Finite-size gap criteria for a spin-2 chain with a deformed double valence bond

On an infinite chain with the spin-2 states |2⟩, |1⟩, |0⟩, |−1⟩, |−2⟩, Ω has amplitudes ⋯A(s₁)A(s₂)⋯, where
A(2) = [[0,0,2], [0,0,0], [0,0,0]]
A(1) = [[0,2,0], [0,0,−2], [0,0,0]]
A(0) = [[1,0,0], [0,−1,0], [0,0,1]]
A(−1) = [[0,0,0], [−1,0,0], [0,1,0]]
A(−2) = [[0,0,0], [0,0,0], [1,0,0]]
In H = Σhᵢ, each h projects 2 adjacent sites on the kernel of their density matrix in Ω. Bound the bulk gap Δ.

All bounds are rounded outwards (lower ones down, upper ones up). The percentage after “at least” comes from the printed bounds, and is rounded down.

The entries of A(s₁)A(s₂) give the 2-site states that occur in Ω:
(1,1): 2|2,−2⟩ − 2|1,−1⟩ + |0,0⟩
(1,2): 2|2,−1⟩ − 2|1,0⟩ + 2|0,1⟩
(1,3): 2|2,0⟩ − 4|1,1⟩ + 2|0,2⟩
(2,1): −2|1,−2⟩ + |0,−1⟩ − |−1,0⟩
(2,2): −2|1,−1⟩ + |0,0⟩ − 2|−1,1⟩
(2,3): −2|1,0⟩ + 2|0,1⟩ − 2|−1,2⟩
(3,1): |0,−2⟩ − |−1,−1⟩ + |−2,0⟩
(3,2): |0,−1⟩ − |−1,0⟩ + 2|−2,1⟩
(3,3): |0,0⟩ − 2|−1,1⟩ + 2|−2,2⟩
They span 9 of 25 dimensions. Products of length 2 span all 3×3 matrices and 3 sites have exactly 9 zero-energy states. So on any longer stretch those differ only by their end indices, and Ω is the infinite chain's only one. The range of h is the orthogonal complement, spanned by these orthogonal vectors (squared norms in brackets):
φ₁ = |2,2⟩ (1); φ₂ = |2,1⟩ (1); φ₃ = |1,2⟩ (1); φ₄ = |−1,−2⟩ (1); φ₅ = |−2,−1⟩ (1); φ₆ = |−2,−2⟩ (1)
φ₇ = |2,0⟩ − |0,2⟩ (2); φ₈ = |2,0⟩ + |1,1⟩ + |0,2⟩ (3)
φ₉ = |1,0⟩ + |0,1⟩ (2); φ₁₀ = 2|2,−1⟩ + |1,0⟩ − |0,1⟩ − 2|−1,2⟩ (10)
φ₁₁ = |2,−2⟩ + |1,−1⟩ − |−1,1⟩ − |−2,2⟩ (4); φ₁₂ = |2,−2⟩ − |1,−1⟩ − 4|0,0⟩ − |−1,1⟩ + |−2,2⟩ (20)
φ₁₃ = |0,−1⟩ + |−1,0⟩ (2); φ₁₄ = |1,−2⟩ + |0,−1⟩ − |−1,0⟩ − |−2,1⟩ (4)
φ₁₅ = |0,−2⟩ + |−1,−1⟩ (2); φ₁₆ = |0,−2⟩ − |−1,−1⟩ − 2|−2,0⟩ (6)

H² is H plus anticommutators, and only those of overlapping terms can be negative. Projectors obey {h₁,h₂} ≥ −c(h₁ + h₂), where c² is the largest eigenvalue x < 1 of h₁h₂. Its distinct blocks with such an x above 0, with the inner products of the unnormalized vectors:
φ₁|0⟩, φ₂|1⟩, φ₇|2⟩, φ₈|2⟩ against |0⟩φ₁, |1⟩φ₃, |2⟩φ₇, |2⟩φ₈: [[0,0,1,1], [0,0,0,1], [−1,0,−1,1], [1,1,−1,1]]; (36x − 1)(x − 1)³ = 0; x = 1/36
φ₁|−1⟩, φ₂|0⟩, φ₃|0⟩, φ₇|1⟩, φ₈|1⟩, φ₉|2⟩, φ₁₀|2⟩ against |−1⟩φ₁, |0⟩φ₂, |0⟩φ₃, |1⟩φ₇, |1⟩φ₈, |2⟩φ₉, |2⟩φ₁₀: [[0,0,0,0,0,0,2], [0,0,0,0,0,1,1], [0,0,0,1,1,0,0], [0,−1,0,0,0,1,−1], [0,1,0,0,1,1,−1], [0,0,1,−1,1,0,0], [−2,0,−1,−1,1,0,−4]]; (x − 1)⁴(900x³ − 844x² + 176x − 1) = 0; x = 0.630
On the 15 states connected to |2,2,−2⟩ h₁ and h₂ have ranks 9 and 9; (x − 1)⁴(360000x⁵ − 402400x⁴ + 154996x³ − 23388x² + 1081x − 1) = 0; x = 0.434
On the 18 states connected to |2,1,−2⟩ h₁ and h₂ have ranks 10 and 10; x = 0.730
On the 19 states connected to |2,0,−2⟩ h₁ and h₂ have ranks 10 and 10; x = 0.677
On the 18 states connected to |2,−1,−2⟩ h₁ and h₂ have ranks 10 and 10; (x − 1)⁴(1440000x⁶ − 1909200x⁵ + 899956x⁴ − 183016x³ + 14993x² − 339x + 1) = 0; x = 0.547
On the 15 states connected to |2,−2,−2⟩ h₁ and h₂ have ranks 9 and 9; (x − 1)⁴(230400x⁵ − 233536x⁴ + 76480x³ − 8592x² + 193x − 1) = 0; x = 0.458
φ₄|0⟩, φ₅|0⟩, φ₆|1⟩, φ₁₃|−2⟩, φ₁₄|−2⟩, φ₁₅|−1⟩, φ₁₆|−1⟩ against |0⟩φ₄, |0⟩φ₅, |1⟩φ₆, |−2⟩φ₁₃, |−2⟩φ₁₄, |−1⟩φ₁₅, |−1⟩φ₁₆: [[0,0,0,0,0,0,−2], [0,0,0,1,−1,0,0], [0,0,0,0,−1,0,0], [1,0,0,0,0,1,1], [1,0,1,0,−1,−1,−1], [0,1,0,0,0,1,−1], [0,1,0,−2,−2,−1,1]]; (x − 1)⁴(576x³ − 484x² + 68x − 1) = 0; x = 0.667
φ₅|−1⟩, φ₆|0⟩, φ₁₅|−2⟩, φ₁₆|−2⟩ against |−1⟩φ₄, |0⟩φ₆, |−2⟩φ₁₅, |−2⟩φ₁₆: [[0,0,1,−1], [0,0,0,−2], [1,1,0,0], [−1,1,−2,−2]]; (9x − 1)(x − 1)³ = 0; x = 1/9
So c ≤ 0.855: H² ≥ (1 − 2c)H has coefficient −0.71 and fails.

Finite-size criteria. Let εₘ be the least nonzero level of m consecutive terms. Here ε₄ ≥ 0.1158, so for weights wⱼ the translates of (Σwⱼhⱼ)² sum to at least ε₄(Σwⱼ)²H/4, by Cauchy–Schwarz. That sum counts the products of terms n apart with weight qₙ = Σwⱼwⱼ₊ₙ. Compared with q₁H², it lacks only products of commuting terms, which are ≥ 0, and h² = h bounds its excess.
Knabe's flat weights: w = (1, 1, 1, 1), q = (4, 3, 2, 1), so 3H² + H ≥ (4²/4)·0.1158H, which is empty unless ε₄ > 1/4.
Gosset and Mozgunov's j(m + 1 − j): w = (2, 3, 3, 2), q = (26, 21, 12, 4), so 21H² + 5H ≥ (10²/4)·0.1158H, which is empty unless ε₄ > 1/5.

The transfer map E(X) = ΣA(s)XA(s)ᵀ is [[1,4,4], [1,1,4], [1,1,1]] on X₁₁,X₂₂,X₃₃, [[−1,−4], [−1,−1]] on X₁₂,X₂₃ (likewise transposed) and 1 on X₁₃ (likewise transposed). From (x + 3)²(x − 1)⁴(x³ − 3x² − 9x − 9) = 0 its top eigenvalue is λ = 5.107, with left eigenvector L = diag(1, 1.587, 2.520) and right R = diag(1, 0.6300, 0.3969). The next in modulus is −3, so the correlation length is 1.88.

Upper bound. Superpose, with phases zˣ = e^(ikx), the states in which site x has B in place of A, where B(2) = 0, B(1) = 2e₁₃, B(0) = 2e₁₂ − 2e₂₃, B(−1) = e₁₁ − 4e₂₂, B(−2) = −3e₂₁ + 2e₃₂ in matrix units eᵢⱼ. A term of H feels only the copies with B under it, and each φ with N ≠ 0 contributes (from unrounded λ, L and R, here and below):
φ | N = ⟨φ|BA + zAB⟩ | tr(N†LNR)/‖φ‖²
φ₄ | −3ze₃₁ | 22.6786
φ₅ | (−2+z)e₃₁ | 12.5992 − 10.0794 cos k
φ₉ | (−2−2z)e₁₃ | 1.58740 + 1.58740 cos k
φ₁₀ | (2−6z)e₁₃ | 1.58740 − 0.952441 cos k
φ₁₁ | −4ze₁₂ + (−2+2z)e₂₃ | 3.77976 − 1.25992 cos k
φ₁₂ | (4+4z)e₁₂ + (−6−6z)e₂₃ | 3.27579 + 3.27579 cos k
φ₁₃ | (−1+z)e₁₁ + (2+2z)e₂₂ − 2ze₃₃ | 7.00000 + 3.00000 cos k
φ₁₄ | (−1−5z)e₁₁ + 2ze₂₂ + 4e₃₃ | 11.5000 + 2.50000 cos k
φ₁₅ | (2+2z)e₂₁ − 2ze₃₂ | 9.52441 + 6.34960 cos k
φ₁₆ | 4ze₂₁ + (4+2z)e₃₂ | 9.52441 + 4.23307 cos k
The sum 83.057 + 8.6541 cos k, over λ²tr(LR) = 78.252, is the energy per site: 0.9508 at k = π. Copies 0,1,2,3 sites apart overlap by 2.89, −1.24, 1.16, −0.596, and the Fourier sum of all overlaps is the squared norm per site, 10.63. So Δ ≤ 0.0895. The single mode Σₓe^(ikx)(Oₓ − ⟨O⟩)Ω with O = |1⟩⟨2| and k = π gives 0.316. Optimizing B on 1, 2, 3 sites (36, 180, 900 parameters, 8 s) gives Δ ≤ 0.0880, 0.0736, 0.0721 at k = π.

The lower bounds from each length follow, but no length makes a finite-size criterion positive. A semidefinite program also looks for a γ for which H² − γH splits into positive m-term pieces and positive distant products, so Δ ≥ γ.
m | largest matrix | εₘ ≥ | unknowns in the program | γ | seconds
2 | 19 | 0.1457 | 21 | fails (≈ −0.61) | 0.05
3 | 85 | 0.1474 | 768 | fails (≈ −0.0081) | 0.8
4 | 381 | 0.1158 | – | not run | 0.5

So Δ ≤ 0.0721, and none of these lower bounds is positive. The level ε₄ exceeds Δ by at least 60%.